Thermal correlation of the spin-½ Heisenberg ferromagnet on the kagome lattice at T = 8

The infinite kagome lattice has sites A, B and C in each cell (x,y). The bonds are A–B, A–B(−1,0), A–C, A–C(0,−1), B–C, B–C(1,−1) and their translates, where a bare letter means cell 0. Each site has Pauli matrices σ = (X, Y, Z), and H is the sum of −σᵢ·σⱼ over bonds. Bound ⟨Z₁Z₂⟩, where spin 1 is on A and spin 2 is on B, in any equilibrium state at temperature T = 8 that has all of H's symmetries.

Bounds are rounded outwards (lower ones down, upper ones up), unless marked "about". Gaps come from the printed numbers.

In equilibrium no local operator a can lower the free energy, which gives the energy–entropy balance ⟨a†[H,a]⟩/T ≥ ⟨a†a⟩ ln(⟨a†a⟩/⟨aa†⟩). The right side is convex, and so at least its tangent (1 + t)⟨a†a⟩ − c⟨aa†⟩ whenever c ≥ eᵗ.

Number the nearby sites 3 = B(−1,0), 4 = C, 5 = C(0,−1), 6 = A(1,0), 7 = C(1,−1). Then [H, Z₁] = 2iY₁X₂ − 2iX₁Y₂ + 2iY₁X₃ − 2iX₁Y₃ + 2iY₁X₄ − 2iX₁Y₄ + 2iY₁X₅ − 2iX₁Y₅, and so on. Symmetry, with complex conjugation, reduces the averages needed below to m₁ = ⟨Z₁Z₂⟩, m₂ = ⟨Z₂Z₃⟩ and m₃ = ⟨Z₂Z₅⟩. Each inequality is scaled to whole numbers.

For a lower bound:
a = X₁X₂ − Y₁Y₂ has ⟨a†a⟩ = 2 + 2m₁, ⟨aa†⟩ = 2 + 2m₁ and ⟨a†[H,a]⟩ = 56m₁ + 8m₂ + 8m₃, and with t = 0, c = 1 gives 7m₁ + m₂ + m₃ ≥ 0.
a = X₂ − X₁ − iY₁Z₂ has ⟨a†a⟩ = 3 − 6m₁, ⟨aa†⟩ = 3 + 2m₁ and ⟨a†[H,a]⟩ = −8 + 68m₁ − 8m₂ − 8m₃, and with t = −1/8, c = 23/26 gives −101 + 1614m₁ − 104m₂ − 104m₃ ≥ 0.
Added with weights 89, 1, these make −101 + 2237m₁ − 15m₂ − 15m₃ ≥ 0. As no m exceeds 1 in size, m₁ ≥ 71/2237, about 0.032.

For an upper bound:
a = X₁X₂ + Y₁Y₂ + Z₁Z₂ has ⟨a†a⟩ = 3 − 6m₁, ⟨aa†⟩ = 3 − 6m₁ and ⟨a†[H,a]⟩ = 48m₁ − 24m₂ − 24m₃, and with t = 0, c = 1 gives 2m₁ − m₂ − m₃ ≥ 0.
a = X₂ − X₁ + iY₁Z₂ − iZ₁Y₂ has ⟨a†a⟩ = 4 + 4m₁, ⟨aa†⟩ = 4 − 12m₁ and ⟨a†[H,a]⟩ = 16 + 96m₁ + 8m₂ + 8m₃, and with t = 1, c = 11/4 gives 5 − 29m₁ + m₂ + m₃ ≥ 0.
Added with weights 1, 1, these make 5 − 27m₁ ≥ 0. So m₁ ≤ 5/27, about 0.185.

Imposing this for every a on k connected sites, at 12 equally spaced t up to ±1.1, with stationarity and positive density matrices on k + 1 sites, is a semidefinite program. Gaps are relative to a 14-site cluster's uncertified 0.12.
k | shapes of k sites | unknown averages | m₁ ≥ | m₁ ≤ | gap | time
1 | 1 | 1 | −0.003 | 0.334 | 281% | 0.08 s
2 | 1 | 3 | 0.043 | 0.184 | 118% | 0.1 s
3 | 3 | 22 | 0.069 | 0.165 | 80% | 1 s

At k = 3, the range is [−0.334, 0.334] without the balance inequalities, [0.069, 0.334] with only the negative t, [0.060, 0.165] with only the positive t, and [0.067, 0.169] with four t up to ±0.9. Leaving out stationarity changes neither end by as much as 0.001. At other temperatures, with the t spaced to suit, it is [0.027, 0.036] at T = 32, [0.047, 0.077] at T = 16, [0.091, 0.281] at T = 4 and [0.108, 0.334] at T = 2.